Lower bounds from smaller clusters, for an exciton on a neutral donor with hole mass 5 and electron mass 1 in a plane

Four point charges move in a continuous plane, with H = Σ pᵢ²/2mᵢ + Σᵢ<ⱼ qᵢqⱼ/rᵢⱼ and ħ = 1. Particles 1 to 4 have charges +1, +1, −1, −1 and masses ∞, 5, 1, 1. E is the bottom of the spectrum, with identical particles symmetric in space. Labels such as 13 name groups of particles. Bound E by splitting H.

Bounds are rounded outwards (lower ones down, upper ones up). Gaps, and percentages of them, come from the printed numbers.

If H is split into pieces, E is at least the sum of their ground energies. An attraction −g/r with kinetic energy νk²/2, where the momentum k is conjugate to the separation, has the ground energy −2g²/ν. An isolated pair has ν = 1/mᵢ + 1/mⱼ:
attracting pairs | g | ν | energy alone
13, 14 | 1 | 1 | −2
23, 24 | 1 | 1.2 | −5/3

Drop the repulsions (12, 34) and divide each particle's kinetic energy equally among its attractions. Rounded down, the pairs get ν₁₃ = ν₁₄ = 0.5; ν₂₃ = ν₂₄ = 0.6, so E ≥ −2[2 × 1/0.5 + 2 × 1/0.6] ≥ −14.667. Better, particle 2 gives 0.5 to 23 and 0.5 to 24; 3 gives 0.55 to 13 and 0.45 to 23; 4 gives 0.55 to 14 and 0.45 to 24. Then ν₁₃ = ν₁₄ = ν₂₃ = ν₂₄ = 0.55, and E ≥ −2[4 × 1/0.55] ≥ −14.546.

Any combination Σcₙpₙ with cⱼ − cᵢ = 1 (and c₁ = 0) is conjugate to the separation of i and j. A semidefinite program picks
k₁₃ = 0.191p₂ + p₃ + 0.073p₄, ν₁₃ = 0.659
k₁₄ = 0.191p₂ + 0.073p₃ + p₄, ν₁₄ = 0.659
k₂₃ = −0.324p₂ + 0.676p₃ − 0.099p₄, ν₂₃ = 0.721
k₂₄ = −0.324p₂ − 0.099p₃ + 0.676p₄, ν₂₄ = 0.721
To three decimals, Σνk² is 0.199p₂² + 0.999p₃² + 0.999p₄² + 0.001p₂·p₃ + 0.001p₂·p₄ − 0.001p₃·p₄, and twice the kinetic energy is 0.2p₂² + p₃² + p₄². Unrounded, the latter minus the former is positive semidefinite. So E ≥ −2[2 × 1/0.659 + 2 × 1/0.721] ≥ −11.618.

A triple can also keep part of a repulsion. Each takes a positive part of the kinetic form, which fixes its three ν (rounded here, with their shares of the isolated values; the rest of each is spent in triples that lack that pair). Its energy is at least inf (hφ)/φ for its Hamiltonian h and any φ > 0 (Barta). Here log φ is a polynomial of 255 terms in compactified distances, and Bernstein expansions verify the infimum. With optimized shares:
134: potential −0.44/r₁₃ − 0.44/r₁₄ + 0.54/r₃₄, with ν₁₃ = 0.3089 (31%), ν₁₄ = 0.3089 (31%), ν₃₄ = 0.3841 (19%). Its pair 13 alone would have −1.253, and the triple is above −1.2734.
234: potential −0.35/r₂₃ − 0.35/r₂₄ + 0.46/r₃₄, with ν₂₃ = 0.2823 (24%), ν₂₄ = 0.2823 (24%), ν₃₄ = 0.0958 (4.8%). Its pair 23 alone would have −0.8679, and the triple is above −0.8799.
123 (and likewise 124): potential −0.56/r₁₃ − 0.65/r₂₃ + 0.5/r₁₂, with ν₁₃ = 0.6158 (62%), ν₂₃ = 0.7517 (63%), ν₁₂ = 0.0295 (15%). Its pair 23 alone would have −1.124, and the triple is above −1.6824, by a smaller φ of 71 terms.
So E ≥ −1.2734 − 0.8799 − 2 × 1.6824 ≥ −5.519.

From above, 200 correlated Gaussians give E ≤ −4.279, in ball arithmetic. Relative to that energy:
pieces | E ≥ | gap | seconds
pairs, equal shares | −14.667 | 243% | –
pairs, tuned shares | −14.546 | 240% | –
pairs, mixed momenta | −11.618 | 172% | 0.02
triples | −5.519 | 29% | 150
Thus −5.519 ≤ E ≤ −4.279, from the row for triples. Triples close 83% of the gap that pairs leave.

The rest is uncertified. The triples' own trial energies add up to −5.252, so up to about 22% of their gap comes from bounding them, and the rest from the splitting. With the repulsions dropped, the best triples would give about −10.9. In the Gaussian state the repulsion is 1.86 (12) and 1.78 (34), or 50% of the pairs' gap of 7.339. Each triple's mean in that state exceeds its bound. The last column is the loss, relative to |E|, of the best splitting without that triple and its copies.
triple | mean | excess, over all copies | loss without it
134 | −0.9036 | 0.3698 | 13%
234 | −0.4974 | 0.3825 | 12%
123 (×2) | −1.4393 | 0.4862 | 73%

The relaxations' optimal ⟨1/r⟩, beside the Gaussian state's:
pairs | coupling | pairs' optimum | triples' optimum | Gaussians
12 | +1 | dropped | 1.8 | 1.86
13, 14 | −1 | 6.07 | 3.5 | 3.27
23, 24 | −1 | 5.55 | 3.2 | 2.83
34 | +1 | dropped | 1.0 | 1.78